Three different atoms in a one-dimensional trap

Atoms A, B and C of masses 1, 1 and 4 move on a continuous line, each in a harmonic trap with ħ = ω = 1. Pairs repel by gδ(x − x′), with g(AB) = 5, g(AC) = 5 and g(BC) = 1. E is the third level of even parity of the internal motion, without the centre of mass's ½.

Bounds are rounded outwards (lower ones down, upper ones up). Gaps come from the printed numbers.

In mass-scaled coordinates this is a plane oscillator, where a pair of reduced mass μ makes a δ line of strength γ = g√μ: 5√(1/2) = 3.5355 for AB, 5√(4/5) = 4.4721 for AC and 1√(4/5) = 0.89443 for BC. Each ordering fills a wedge of angle φ, with cos²φ = (1/2) × (4/5)/1² = 2/5 (50.768°) for BAC, cos²φ = (1/2) × (4/5)/1² = 2/5 (50.768°) for ABC and cos²φ = (4/5) × (4/5)/4² = 1/25 (78.463°) for ACB. Free levels are 1, 3, 3, 3, 5, 5, 5, 5, …, and hard cores on all three pairs give 1 + 180°/50.768° in ABC, so 3 ≤ E ≤ 4.546.

In the free states with (2, 0), (1, 1) and (0, 2) quanta along and across AB, √π V = 3.5355 × [[1, 0, 0], [0, 0, 0], [0, 0, 1/2]] + 4.4721 × [[17/50, 0.0693, 9/25], [0.0693, 18/25, 0.2771], [9/25, 0.2771, 11/25]] + 0.89443 × [[17/50, −0.0693, 9/25], [−0.0693, 18/25, −0.2771], [9/25, −0.2771, 11/25]] ≈ [[5.360, 0.248, 1.932], [0.248, 3.864, 0.991], [1.932, 0.991, 4.129]], with eigenvalues 2.395, 3.981 and 6.977, so first order estimates 3 + 3.981/√π = 5.246, beyond even the hard-core value.

Weinstein weakens each line by letting it act on only n Hermite modes. With G their free resolvent, each negative eigenvalue of 1/γ + G(ε) is a level lifted above ε. Take ε = 3.32 and the mode exp(−x²/2), which leaves 2.82 for the motion across. On one line G = Γ(−1.16)/2Γ(−0.66) = −0.7603. Between lines √π G = Σⱼ C(2j, j) 4⁻ʲ cos²ʲφ/(2j + 1 − ε):
AB and AC: −1/2.32 − (1/5)/0.32 + (3/50)/1.68 + (1/50)/3.68 + (7/1000)/5.68 + …, so the whole series gives G = −0.5716
AB and BC: −1/2.32 − (1/5)/0.32 + (3/50)/1.68 + (1/50)/3.68 + (7/1000)/5.68 + …, so G = −0.5716
AC and BC: −1/2.32 − (1/50)/0.32 + (3/5000)/1.68 + 2.00×10⁻⁵/3.68 + 7.00×10⁻⁷/5.68 + …, so G = −0.2782.
On AB, AC and BC, 1/γ + G = [[0.2828 − 0.7603, −0.5716, −0.5716], [−0.5716, 0.2236 − 0.7603, −0.2782], [−0.5716, −0.2782, 1.1180 − 0.7603]], with eigenvalues −1.30, −0.0063 and 0.648. Of four free levels under 3.32, two can stay, so E ≥ 3.32. At 3.37, [[−0.348, −0.518, −0.518], [−0.518, −0.407, −0.268], [−0.518, −0.268, 0.487]] lifts one of four, too few.

Rayleigh–Ritz with polynomials in each wedge's polar coordinates gives upper bounds. Gaps are relative to the shift from 3, about 1.03.
n | trial functions | lower | upper | gap | time
1 | hard cores | 3.32 | 4.55 | 119% | 0.11 s
2 | 19 | 4.021 | 4.114 | 9.0% | 0.12 s
4 | 61 | 4.02915 | 4.02939 | 0.023% | 0.15 s
8 | 127 | 4.029326 | 4.029374 | 0.0047% | 0.21 s
16 | 271 | 4.029359 | 4.029374 | 0.0015% | 0.42 s
32 | 433 | 4.0293685 | 4.0293732 | 0.00046% | 1.1 s
So 4.0293685 ≤ E ≤ 4.0293732. Eight modes give 3.943 without AB (whose trial ⟨V⟩ is 0.108), 3.689 without AC (whose trial ⟨V⟩ is 0.249) and 3.939 without BC (whose trial ⟨V⟩ is 0.076).

The same methods enclose the other low levels of this symmetry.
level | free | bounds (lower at n = 8) | all cores hard
lowest | 1 | [2.5803, 2.5815] | 1 + 180°/78.463° ≈ 3.294 in ACB
second | 3 | [3.703524, 3.703595] | 1 + 180°/50.768° ≈ 4.546 in BAC
fourth | 3 | [4.4844, 4.4881] | 3 + 180°/78.463° ≈ 5.294 in ACB
fifth | 5 | [5.155322, 5.155325] | 1 + 360°/78.463° ≈ 5.588 in ACB
sixth | 5 | [5.65082, 5.65104] | 3 + 180°/50.768° ≈ 6.546 in BAC

Scaling all couplings:
g(AB), g(AC), g(BC) | lower at n = 16 | upper
0.5, 0.5, 0.1 | 3.1975824 | 3.1975836
2.5, 2.5, 0.5 | 3.706384 | 3.706411
10, 10, 2 | 4.2742893 | 4.2742909
50, 50, 10 | 4.4933960 | 4.4933967